Finite-size gap criteria for a qutrit chain with a matrix-product ground state

On an infinite chain with the states |0⟩, |1⟩, |2⟩, Ω has amplitudes ⋯A(s₁)A(s₂)⋯, where
A(0) = [[1,1], [0,−1]]
A(1) = [[2,1], [−1,0]]
A(2) = [[2,0], [0,0]]
In H = Σhᵢ, each h projects 2 adjacent sites on the kernel of their density matrix in Ω. Bound the bulk gap Δ.

All bounds are rounded outwards (lower ones down, upper ones up). The percentage width comes from the printed bounds, as does the percentage after “at least”, which is rounded down.

The entries of A(s₁)A(s₂) give the 2-site states that occur in Ω:
(1,1): |00⟩ + |01⟩ + 2|02⟩ + 2|10⟩ + 3|11⟩ + 4|12⟩ + 2|20⟩ + 4|21⟩ + 4|22⟩
(1,2): |01⟩ + |10⟩ + 2|11⟩ + 2|20⟩ + 2|21⟩
(2,1): |01⟩ − |10⟩ − 2|11⟩ − 2|12⟩
(2,2): |00⟩ − |10⟩ − |11⟩
They span 4 of 9 dimensions. Products of length 2 span all 2×2 matrices and 3 sites have exactly 4 zero-energy states. So on any longer stretch those differ only by their end indices, and Ω is the infinite chain's only one. The range of h is the orthogonal complement, spanned by these vectors:
|02⟩ + |20⟩ − |21⟩
|00⟩ + |01⟩ + |10⟩ − |21⟩
|01⟩ − |10⟩ + |11⟩ − |20⟩
|02⟩ − |20⟩ + |21⟩ − |22⟩
|00⟩ − |01⟩ + |02⟩ + |10⟩ − |12⟩

H² is H plus anticommutators, and only those of overlapping terms can be negative. Projectors obey {h₁,h₂} ≥ −c(h₁ + h₂), where c² is the largest eigenvalue x < 1 of h₁h₂. Its distinct blocks with such an x above 0:
On the 27 states connected to |000⟩ h₁ and h₂ have ranks 15 and 15; x = 0.3553
So c ≤ 0.597: H² ≥ (1 − 2c)H has coefficient −0.194 and fails.

Finite-size criteria. Let εₘ be the least nonzero level of m consecutive terms. Here ε₅ ≥ 0.3727, so for weights wⱼ the translates of (Σwⱼhⱼ)² sum to at least ε₅(Σwⱼ)²H/5, by Cauchy–Schwarz. That sum counts the products of terms n apart with weight qₙ = Σwⱼwⱼ₊ₙ. Compared with q₁H², it lacks only products of commuting terms, which are ≥ 0, and h² = h bounds its excess.
Knabe's flat weights: w = (1, 1, 1, 1, 1), q = (5, 4, 3, 2, 1), so 4H² + H ≥ (5²/5)·0.3727H, and Δ ≥ 0.215.
Gosset and Mozgunov's j(m + 1 − j): w = (5, 8, 9, 8, 5), q = (259, 224, 154, 80, 25), so 224H² + 35H ≥ (35²/5)·0.3727H, and Δ ≥ 0.251.

The transfer map E(X) = ΣA(s)XA(s)ᵀ is [[9,3,3,2], [−2,−1,−1,−1], [−2,−1,−1,−1], [1,0,0,1]] on X₁₁,X₁₂,X₂₁,X₂₂. From (x + 1)x(x − 1)(x − 8) = 0 its top eigenvalue is λ = 8, with left eigenvector L = [[10,3], [3,2]] and right R = [[14,−3], [−3,2]]. The next in modulus is 1, so the correlation length is 0.481.

One site has density matrix [[110,183,238], [183,338,416], [238,416,560]]/1008. A single mode Σₓe^(ikx)(Oₓ − ⟨O⟩)Ω is orthogonal to Ω, so Δ is at most its energy f/S, where f and S are the Fourier sums over all x of ⟨O₀†HOₓ⟩ and of the connected Cₓ = ⟨O₀†Oₓ⟩. Cₓ and S come from unrounded values:
O | ⟨O⟩ | C₀, C₁, C₂ | f | k | S | Δ ≤
|0⟩⟨0| | 55/504 | 0.0972, 59/15876, −0.000500 | 0.158 + 0.0155 cos k | 2π/3 | 0.0941 | 1.60
|0⟩⟨1| | 61/336 | 0.302, −51/12544, 0.000275 | 0.462 + 0.00494 cos k | π | 0.311 | 1.47
|0⟩⟨2| | 17/72 | 0.500, −43/36288, 0.000365 | 0.783 + 0.0140 cos k | π | 0.503 | 1.53
|1⟩⟨0| | 61/336 | 0.0762, −51/12544, 0.000275 | 0.05576 − 0.003496 cos k | π | 0.08490 | 0.698
|1⟩⟨1| | 169/504 | 0.223, −233/7938, 0.00314 | 0.168 − 0.0190 cos k | π | 0.289 | 0.648
|1⟩⟨2| | 26/63 | 0.385, 0.0405, 0.000253 | 0.247 + 0.0505 cos k | 0 | 0.467 | 0.638
|2⟩⟨0| | 17/72 | 0.0534, −43/36288, 0.000365 | 0.0449 + 0.00163 cos k | π | 0.0564 | 0.768
|2⟩⟨1| | 26/63 | 0.165, 0.0405, 0.000253 | 0.1374 + 0.06825 cos k | π | 0.08434 | 0.820
|2⟩⟨2| | 5/9 | 20/81, −5/162, 5/1296 | 505/2639 − 0.0123 cos k | π | 20/63 | 0.642
Optimizing a plane wave of one tensor B that replaces the A's on 1, 2, 3, 4, 5 sites (8, 24, 72, 216, 648 parameters, 3 s) gives Δ ≤ 0.3673, 0.361286, 0.361268, 0.361268, 0.361268 at k = π.

The lower bounds from each length follow. A semidefinite program also finds a γ for which H² − γH splits into positive m-term pieces and positive distant products, so Δ ≥ γ.
m | largest matrix | εₘ ≥ | Knabe | Gosset–Mozgunov | unknowns in the program | γ | seconds
2 | 27 | 0.4039 | none | none | 15 | 0.222 | 0.02
3 | 81 | 0.3865 | 0.0797 | 0.120 | 276 | 0.36085 | 0.2
4 | 243 | 0.3775 | 0.17 | 0.211 | 3003 | 0.361251 | 10
5 | 729 | 0.3727 | 0.215 | 0.251 | – | not run | 0.5

So 0.361251 ≤ Δ ≤ 0.361268, a width of 0.0047% of the upper bound. The level ε₅ exceeds Δ by at least 3.1%.

Multiplying A(1) by t and rebuilding h gives these brackets, from γ on 3 terms and B on 4 sites:
t | correlation length | Δ
1/3 | 0.611 | 0.0776 to 0.301
1/2 | 0.595 | 0.207 to 0.314
1 | 0.481 | 0.360 to 0.362
2 | 0.622 | 0.132 to 0.134
3 | 0.889 | 0.0438 to 0.0469